Bounding an observable with 2-RDM conditions: one C–C π bond and two C–N π bonds of cyanoacetylene with its C1–C2–C3 angle at 180°

Cyanoacetylene (C₃HN, SMILES C#CC#N, with its heavy atoms numbered from the left), with its C1–C2–C3 angle set to 180°. It lies in the xy plane. Bond lengths in Å: C1–C2 1.20; C3–N 1.15. We keep 6 electrons in 6 delocalized RHF/6-31G orbitals, named by their main parts, and freeze the other 20. Filled in the mean field: 1 = π(C3–N) + π(C1–C2), 2 = πz(C3–N), 3 = π(C3–N) − π(C1–C2). Empty: 4 = π*(C1–C2) − π*(C3–N), 5 = πz*(C3–N), 6 = π*(C1–C2) + π*(C3–N).

H = Σ h_pq E_pq + ½ Σ (pq|rs)(E_pq E_rs − δ_qr E_ps), where E_pq = a_p†a_q + b_p†b_q, and a and b annihilate up and down electrons. Our bounds are for this finite model, defined by these rounded integrals, with h_pq = h_qp, (pq|rs) = (qp|rs) = (rs|pq) and all others zero. Repulsion integrals under 8 were replaced by their mean field. All energies are in millihartree.
h11 = −2270, h22 = −2392, h33 = −1921, h44 = −1760, h55 = −2020, h66 = −1671, h13 = −248, h14 = 88, h16 = 4, h25 = 2, h34 = −202, h36 = −75, h46 = 306
(11|11) = 396, (11|22) = 395, (11|33) = 333, (11|44) = 356, (11|55) = 411, (11|66) = 394, (22|22) = 516, (22|33) = 295, (22|44) = 336, (22|55) = 524, (22|66) = 368, (33|33) = 363, (33|44) = 355, (33|55) = 308, (33|66) = 362, (44|44) = 373, (44|55) = 356, (44|66) = 380, (55|55) = 556, (55|66) = 394, (66|66) = 423
(12|12) = 14, (13|13) = 122, (14|14) = 84, (15|15) = 11, (16|16) = 70, (24|24) = 8, (25|25) = 157, (26|26) = 8, (34|34) = 91, (36|36) = 78, (45|45) = 10, (46|46) = 147, (56|56) = 12
(11|13) = 52, (11|14) = −28, (11|25) = 15, (11|34) = 43, (11|36) = 34, (11|46) = −63, (22|13) = 120, (22|25) = −31, (22|34) = 75, (22|46) = −133, (33|13) = −34, (33|16) = −14, (33|34) = −9, (33|36) = 8, (33|46) = 36, (55|13) = 116, (55|25) = −21, (55|34) = 76, (55|36) = 10, (55|46) = −137, (66|13) = 8, (66|14) = −37, (66|25) = 28, (66|34) = 23, (66|36) = 44, (66|46) = −16
(12|23) = 9, (12|45) = −11, (12|56) = 12, (13|14) = 26, (13|25) = −40, (13|34) = 60, (13|36) = −24, (13|46) = −128, (14|16) = −30, (14|25) = −79, (14|36) = −75, (14|46) = −15, (15|24) = −9, (15|26) = 10, (16|25) = 63, (16|34) = −51, (16|36) = 8, (16|46) = −9, (23|45) = −8, (23|56) = 8, (25|34) = −48, (25|36) = 60, (25|46) = 34, (34|36) = 17, (34|46) = −70, (36|46) = 14, (45|56) = −10

We want two-sided bounds on A = E41, the one-electron density matrix element between orbital 1 and orbital 4, in the lowest singlet. Which conditions matter for it? The variational 2-RDM (two-electron reduced density matrix) lower bound, or bootstrap, is a semidefinite program. Its unknowns are the one- and two-body moments (expectation values), and it minimizes ⟨H⟩ under conditions that the true state meets. The moments that it finds, the minimizer, need not be those of any state. They can be taken real, and averaged over spin rotations and the changes of orbitals' signs that leave H unchanged. We start with the sum rules ⟨N⟩ = 6, ⟨E_pq N⟩ = 6⟨E_pq⟩ and ⟨S²⟩ = 0, and with ⟨O†O⟩ ≥ 0 for every O that removes two electrons (the P condition), adds two (Q) or moves one (G). To bound A, we minimize ⟨A⟩ or ⟨−A⟩ instead, with the ceiling ⟨H⟩ ≤ −8178.37, which is just above the energy of the trial state. At each step we try further conditions, going on to larger ones, up to a limit, if none gains much. We shortlist them by their results, and from that list keep the cheapest that narrows the range at least nine tenths as much as the best. Tables also give the gain in the energy bound.

For orbital 1, say, α1 = a1†a1, β1 = b1†b1, α1′ = 1 − α1, n1 = E11, m1 = 2 − n1, S1 is its spin, and z1, s1 and d1 project on zero, single and double occupation. A configuration lists the number of electrons in each orbital. We compare with a trial state, here the lowest singlet eigenvector, at −8178.377. Its main configurations, with their weights rounded down, are 222000 90.7%, 220200 1.9%, 121101 1.7%, 202020 1.5%, 112110 0.88%, 022200 0.50%. Numbers are computed in floating point unless they are called proved. Proved bounds are rounded outwards. Unproved energies and gains can be off by 1 in their last digit, as we round them so that they add up. Working uses the printed numbers, an expectation value given without working uses the unrounded moments, and a 0 may be a small number rounded.

The trial state has ⟨A⟩ = 0.0024. Adding λA to H, made Hermitian, would change its energy by λ⟨A⟩ − ½χλ² to second order, with χ = 1.7 per hartree. So actual states with a small extra energy g can shift ⟨A⟩ by about √(2χg). P, Q and G bound the energy by −8184.208, which is g = 5.838 below the ceiling, and that suggests a range of ±0.1409. Diagonalizing H + λA for all λ shows that actual singlet states within that g shift it by −0.1419 and +0.1397 at most.

Step 1. The range is −0.1516 to 0.1323, a width of 0.2839. We always look at the end that is further from the trial state's value. Here that is the lower end, the minimizer of ⟨A⟩. We show a few of the moments, rounded, in units of 10⁻⁴. We mostly pick ones that differ a lot from the trial state's, or that A or a test below depends on.
moment | meaning | trial state | minimizer
n4 | electrons in orbital 4 | 883 | 1101
n5n6 | electrons in πz*(C3–N) times electrons in orbital 6 | 133 | 303
S1·S4 | spin correlation of orbital 1 and orbital 4 | −105 | −238
S1·S5 | spin correlation of orbital 1 and πz*(C3–N) | 28 | 87
E41 | an electron from orbital 1 to orbital 4 | 24 | −1516
E43² | a pair from orbital 3 to orbital 4 | −2741 | −3262
E63m1 | an electron from orbital 3 to orbital 6, times holes in orbital 1 | −3 | −167
Against the trial state, the minimizer changes the terms of H that move no electrons by +12.13. Among the others, it saves most on moving a pair from orbital 3 to orbital 4 (−4.74), then a pair from orbital 1 to orbital 6 (−3.72), then two electrons from orbital 3 to orbitals 1 and 4 (−3.26).
With K = n4 + n5 + n6 electrons excited, ⟨K(K − 1)⟩/⟨K⟩ would be 1 for double excitations alone. It is 1.15 in the trial state and 1.50 in the minimizer, whose excitations come in larger bunches.

In the first two steps we search separately for broken equations ⟨[H, E_pq]⟩ = 0, and may reserve a numbered test for one of them, even if other kinds of test promise more. To find the other numbered tests, we scan thousands of simple inequalities at the minimizer, and pick a few that it breaks, favouring short ones with a large estimated gain. For contrast, we sometimes add one that it meets.

(1) An eigenstate's energy doesn't change to first order when orbital 1 is rotated into orbital 4, so ⟨[H, E41]⟩ = 0. We write out the commutator's largest terms, with the moments as plain numbers, and add the others last.
⟨[H, E41]⟩ = ⟨601 E41 − 60 E43² − 296 E52 − 34 E41E63 + 40 E52E43 + 60 m3 + 34 E61E52 + …⟩ = 601(−0.1516) − 60(−0.3262) − 296(−0.0458) − 34(0.2313) + 40(0.1474) + 60(0.0929) + 34(−0.1322) + (−16.23) ≈ −75.1, which is impossible.

(2) The spin of orbital 1 can couple to πz*(C3–N) only while that holds one electron, and S1·S5 is −¾ in a singlet and ¼ in a triplet. So S1·S5 ≤ ¼ s5.
⟨¼ s5 − S1·S5⟩ = ¼(232) − 87 = −29, which is impossible. The trial state gives 29.5.

(3) An odd number of electrons in πz(C3–N), πz*(C3–N) and orbital 6 leaves a net spin. With Y = m2 − n5 + n6 − 1 and T = S2 + S5 − S6, Y + 2Tz is odd, so its square is at least 1, and averaging over rotations gives 3Y² + 4T² ≥ 3.
⟨Y²⟩ = ⟨1 − m2 + 3 n5 − n6 + 2 z2 + 2 d5 + 2 d6 − 2 m2n5 + 2 m2n6 − 2 n5n6⟩ = 10000 − 677 + 3(673) − 492 + 2(223) + 2(221) + 2(133) − 2(1115) + 2(246) − 2(303) = 9660
⟨T²⟩ = ⟨¾ s2 + ¾ s5 + ¾ s6 + 2 S2·S5 − 2 S2·S6 − 2 S5·S6⟩ = ¾(231) + ¾(232) + ¾(226) + 2(−171) − 2(35) − 2(−22) ≈ 149
⟨3Y² + 4T² − 3⟩ = 3(9660) + 4(149) − 30000 = −424, which is impossible. The trial state gives 201.

Erdahl's T1 condition is ⟨O†O + OO†⟩ ≥ 0 for any sum O of products of three annihilators. The three-body terms cancel. T2 is like T1, but for products of a creator followed by two annihilators. T2′ extends T2 by letting each of its two squares add its own single annihilators, on any of the same orbitals, to O. Braces limit O to some orbitals. Three sets in braces give the orbitals for each of O's three factors. We can ask that a few orbitals have a positive reduced density matrix, with only the electron numbers and spins that the other orbitals can complete. Its higher moments are new unknowns, shared with any other condition on those orbitals. The Brillouin conditions are ⟨[H, E_pq]⟩ = 0, which holds in any eigenstate.
A condition's cost is its number of Lagrange multipliers: one for an equation or inequality, and r(r + 1)/2 for each spin block with r rows, which makes 2034 for P, Q and G.
To search for good orbitals for a type of condition, we estimate the gains of many choices for the end that we look at, solve with up to three of the most promising, and list the best for that end. Other candidates may just take the orbitals of a numbered test. In all we solve with 17 conditions, and list 10.
condition | cost | energy gain | least ⟨A⟩ | greatest ⟨A⟩ | width
(2) alone | 1 | 0.035 | −0.1509 | 0.1321 | 0.2830
(1) alone | 1 | 0.000 | −0.0764 | 0.0591 | 0.1355
Brillouin conditions | 15 | 0.000 | −0.0483 | 0.0396 | 0.0879
(2) for every choice of orbitals | 30 | 0.035 | −0.1509 | 0.1321 | 0.2830
T1 on {1,2,5} | 37 | 0.185 | −0.1483 | 0.1305 | 0.2788
(3) for every choice of orbitals | 60 | 0.050 | −0.1507 | 0.1318 | 0.2825
T2 on {1,3,4}†{6}{1,3} | 99 | 0.348 | −0.1492 | 0.1310 | 0.2802
density matrix of {2,5,6} | 105 | 0.106 | −0.1498 | 0.1313 | 0.2811
T2′ on {1,6}†{5}{2,5} | 108 | 0.169 | −0.1488 | 0.1307 | 0.2795
T1 on {1,3}{4,6}{3,4,6} | 115 | 0.724 | −0.1339 | 0.1263 | 0.2602
The Brillouin conditions close 0% of the energy gap, but 69% of the range. We keep the Brillouin conditions.

Step 2. We look at the lower end, the minimizer of ⟨A⟩.
moment | meaning | trial state | minimizer
m3 | holes in orbital 3 | 798 | 1185
m3n4 | holes in orbital 3 times electrons in orbital 4 | 1108 | 2007
S1·S5 | spin correlation of orbital 1 and πz*(C3–N) | 28 | 76
E41 | an electron from orbital 1 to orbital 4 | 24 | −483
E43² | a pair from orbital 3 to orbital 4 | −2741 | −3925
⟨K(K − 1)⟩/⟨K⟩ is 1.44, against 1.15 in the trial state.

(4) W = 3 S2·S5 − 5 S1·S5 vanishes unless πz*(C3–N) has an unpaired electron. If only orbital 2 has one too, W ≥ −9/4, and if only 1 has, W ≥ −5/4. If both have, W is −½ in the quartet and −3 or 4 in the doublets. So W ≥ −3 s5.
⟨3 s5 + 3 S2·S5 − 5 S1·S5⟩ = 3(241) + 3(−176) − 5(76) = −185, which is impossible. The trial state gives 76.

(5) X = m1 + n5 − m2 − n6 takes integer values, so X² ≥ X.
⟨X⟩ = ⟨m1 + n5 − m2 − n6⟩ = 553 + 683 − 687 − 475 = 74
⟨X²⟩ = ⟨m1 + m2 + n5 + n6 + 2 z1 + 2 z2 + 2 d5 + 2 d6 − 2 m1m2 + 2 m1n5 − 2 m1n6 − 2 m2n5 + 2 m2n6 − 2 n5n6⟩ = 553 + 687 + 683 + 475 + 2(160) + 2(217) + 2(221) + 2(119) − 2(310) + 2(348) − 2(665) − 2(1121) + 2(274) − 2(316) = 252
⟨½X(X − 1)⟩ = ½(252) − ½(74) = 89, so it holds. The trial state gives 224.

(6) The spin of πz*(C3–N) can couple to orbital 1 only while that holds one electron. So S1·S5 ≤ ¼ s1.
⟨¼ s1 − S1·S5⟩ = ¼(233) − 76 = −17.75, which is impossible. The trial state gives 54.

Doublet or quartet limits O to that spin.
We solve with 22 conditions, and list 10.
condition | cost | energy gain | least ⟨A⟩ | greatest ⟨A⟩ | width
(5) alone | 1 | 0.000 | −0.0483 | 0.0396 | 0.0879
(6) alone | 1 | 0.017 | −0.0482 | 0.0396 | 0.0878
density matrix of {1,5} | 15 | 0.035 | −0.0482 | 0.0395 | 0.0877
T1 on {1,2,5} | 37 | 0.185 | −0.0473 | 0.0390 | 0.0863
quartet T2 on {3,4,6} | 45 | 0.437 | −0.0460 | 0.0390 | 0.0850
density matrix of {3,4,6} | 105 | 0.628 | −0.0441 | 0.0382 | 0.0823
(4) for every choice of orbitals | 120 | 0.088 | −0.0479 | 0.0393 | 0.0872
T2 on {5,6}†{1,3}{4,6} | 172 | 0.342 | −0.0463 | 0.0393 | 0.0856
T1 on {1,3,4,6} | 220 | 1.455 | −0.0368 | 0.0367 | 0.0735
T2 on {1,3,4,6}†{1,4}{4,6} | 484 | 0.370 | −0.0444 | 0.0390 | 0.0834
We keep T1 on {1,3,4,6}.

Step 3. We look at the lower end, the minimizer of ⟨A⟩.
moment | meaning | trial state | minimizer
d5 | πz*(C3–N) doubly occupied | 181 | 226
m2n5 | holes in πz(C3–N) times electrons in πz*(C3–N) | 952 | 1103
m3n4 | holes in orbital 3 times electrons in orbital 4 | 1108 | 1815
E41 | an electron from orbital 1 to orbital 4 | 24 | −368
E43² | a pair from orbital 3 to orbital 4 | −2741 | −3720

(7) W = 2 S2·S5 − S1·S5 vanishes unless πz*(C3–N) has an unpaired electron. If only orbital 2 has one too, W ≥ −3/2, and if only 1 has, W ≥ −¼. If both have, W is ¼ in the quartet and −¼ ± ½√7 in the doublets. So, rounding down, W ≥ −(13/8) s5.
⟨(13/8) s5 + 2 S2·S5 − S1·S5⟩ = (13/8)(223) + 2(−169) − 67 ≈ −43, which is impossible. The trial state gives 29.8.

(8) This tests the amplitude for moving a pair from orbital 1 to πz(C3–N) with the T2 operators u = a1†a2a5, v = b1†a2b5 and w = b2†b1a5, writing (u,v) for ⟨u†v + vu†⟩.
(u,u) = ⟨α1′α2α5 + α1α2′α5′⟩ = ⟨½ m2 − ¼ m1m2 + ¼ m1n5 − ¼ m2n5 − ⅓ S1·S2 − ⅓ S1·S5 + ⅓ S2·S5⟩ = ½(677) − ¼(319) + ¼(330) − ¼(1103) − ⅓(−73) − ⅓(67) + ⅓(−169) ≈ 11.2
(v,v) = ⟨β1′α2β5 + β1α2′β5′⟩ = ⟨½ m2 − ¼ m1m2 + ¼ m1n5 − ¼ m2n5 + ⅓ S1·S2 − ⅓ S1·S5 − ⅓ S2·S5⟩ = ½(677) − ¼(319) + ¼(330) − ¼(1103) + ⅓(−73) − ⅓(67) − ⅓(−169) ≈ 75
(w,w) = ⟨β1β2′α5 + β1′β2α5′⟩ = ⟨½ m1 − ¼ m1m2 − ¼ m1n5 + ¼ m2n5 − ⅓ S1·S2 − ⅓ S1·S5 + ⅓ S2·S5⟩ = ½(531) − ¼(319) − ¼(330) + ¼(1103) − ⅓(−73) − ⅓(67) + ⅓(−169) ≈ 325
(u,v) = ⟨a1†b5†b1a5⟩ = ⟨−⅔ S1·S5⟩ = −⅔(67) ≈ −45
(u,w) = ⟨a2†b2†b1a1⟩ = ⟨½ E21²⟩ = ½(124) = 62
(v,w) = 0
For O = 7u + 3v − w, (O,O) = 49(11.2) + 9(75) + 325 + 42(−45) − 14(62) − 6(0) ≈ −1209, which is impossible. The trial state gives 612.

We solve with 32 conditions, and list 10. From a long list like this one we also drop some at random, but never the best of all for that end.
condition | cost | energy gain | least ⟨A⟩ | greatest ⟨A⟩ | width
density matrix of {1,5} | 15 | 0.038 | −0.0367 | 0.0367 | 0.0734
T2 on {1,2}†{5}{1,2} | 46 | 0.368 | −0.0354 | 0.0357 | 0.0711
density matrix of {1,2,5} | 105 | 0.439 | −0.0350 | 0.0353 | 0.0703
(7) for every choice of orbitals | 120 | 0.066 | −0.0364 | 0.0366 | 0.0730
T2 on {1,2,3,4,5,6}†{5}{1,2,5} | 543 | 0.612 | −0.0332 | 0.0341 | 0.0673
T2 on {1,2,4,5,6}†{1,2}{2,5} | 750 | 0.607 | −0.0332 | 0.0348 | 0.0680
T1 on {1,2,4,5,6} | 875 | 0.535 | −0.0326 | 0.0350 | 0.0676
T2′ on {1,2,4,5,6}†{1,2,3}{1,2,3} | 1773 | 1.994 | −0.0267 | 0.0298 | 0.0565
all of T1 | 2695 | 1.662 | −0.0263 | 0.0281 | 0.0544
T2′ on {1,2,5,6} | 2928 | 0.502 | −0.0339 | 0.0351 | 0.0690
We keep all of T1.

Step 4. We look at the lower end, the minimizer of ⟨A⟩.
moment | meaning | trial state | minimizer
m3 | holes in orbital 3 | 798 | 1030
m3n4 | holes in orbital 3 times electrons in orbital 4 | 1108 | 1612
E41 | an electron from orbital 1 to orbital 4 | 24 | −263
E43² | a pair from orbital 3 to orbital 4 | −2741 | −3486
E52E43 | electrons from πz(C3–N) to πz*(C3–N) and from orbital 3 to orbital 4 | 1347 | 1652

We solve with 25 conditions, and list 10.
condition | cost | energy gain | least ⟨A⟩ | greatest ⟨A⟩ | width
T2′ on {1,2} | 81 | 0.000 | −0.0263 | 0.0281 | 0.0544
T1 on {1,2,3,4} | 220 | 0.000 | −0.0263 | 0.0281 | 0.0544
quartet T2 on {1,3,4,6} | 300 | 0.052 | −0.0259 | 0.0281 | 0.0540
density matrices of {1,2,3}, {1,2,4}, {1,3,6} and {3,4,6} | 420 | 0.030 | −0.0261 | 0.0278 | 0.0539
T2′ on {3,4,6} | 606 | 0.009 | −0.0261 | 0.0281 | 0.0542
density matrix of {1,3,4,6} | 860 | 0.226 | −0.0239 | 0.0272 | 0.0511
T1 on {1,2,3,4,5} | 875 | 0.000 | −0.0263 | 0.0281 | 0.0544
T2 on {3,4,6}†{1,4,6}{3,4,6} | 1074 | 0.017 | −0.0260 | 0.0281 | 0.0541
quartet T2 | 4095 | 0.125 | −0.0256 | 0.0278 | 0.0534
T2 on {1,2,3,4,5,6}†{2,3,5,6}{2,4,5,6} | 11421 | 0.297 | −0.0250 | 0.0258 | 0.0508
We keep the density matrix of {1,3,4,6}.

In one more step we solve with 21 conditions, but the one that we would keep narrows the range by under 1%. We stop without it.

For comparison, we add whole conditions to P, Q and G in place of ours.
condition | cost | energy gap | width | width with the Brillouin conditions too
all of T1 | 2695 | 2.714 | 0.1918 | 0.0544
all of T2′ | 30201 | 0.877 | 0.1095 | 0.0300

For the conditions that we kept, the Lagrange multipliers write A and −A as constants plus terms with nonnegative expectation values (sum-of-squares certificates, too long to print). Rounding them and the trial state, checking in exact arithmetic and rounding the result outwards proves −0.0240 ≤ ⟨A⟩ ≤ 0.0272.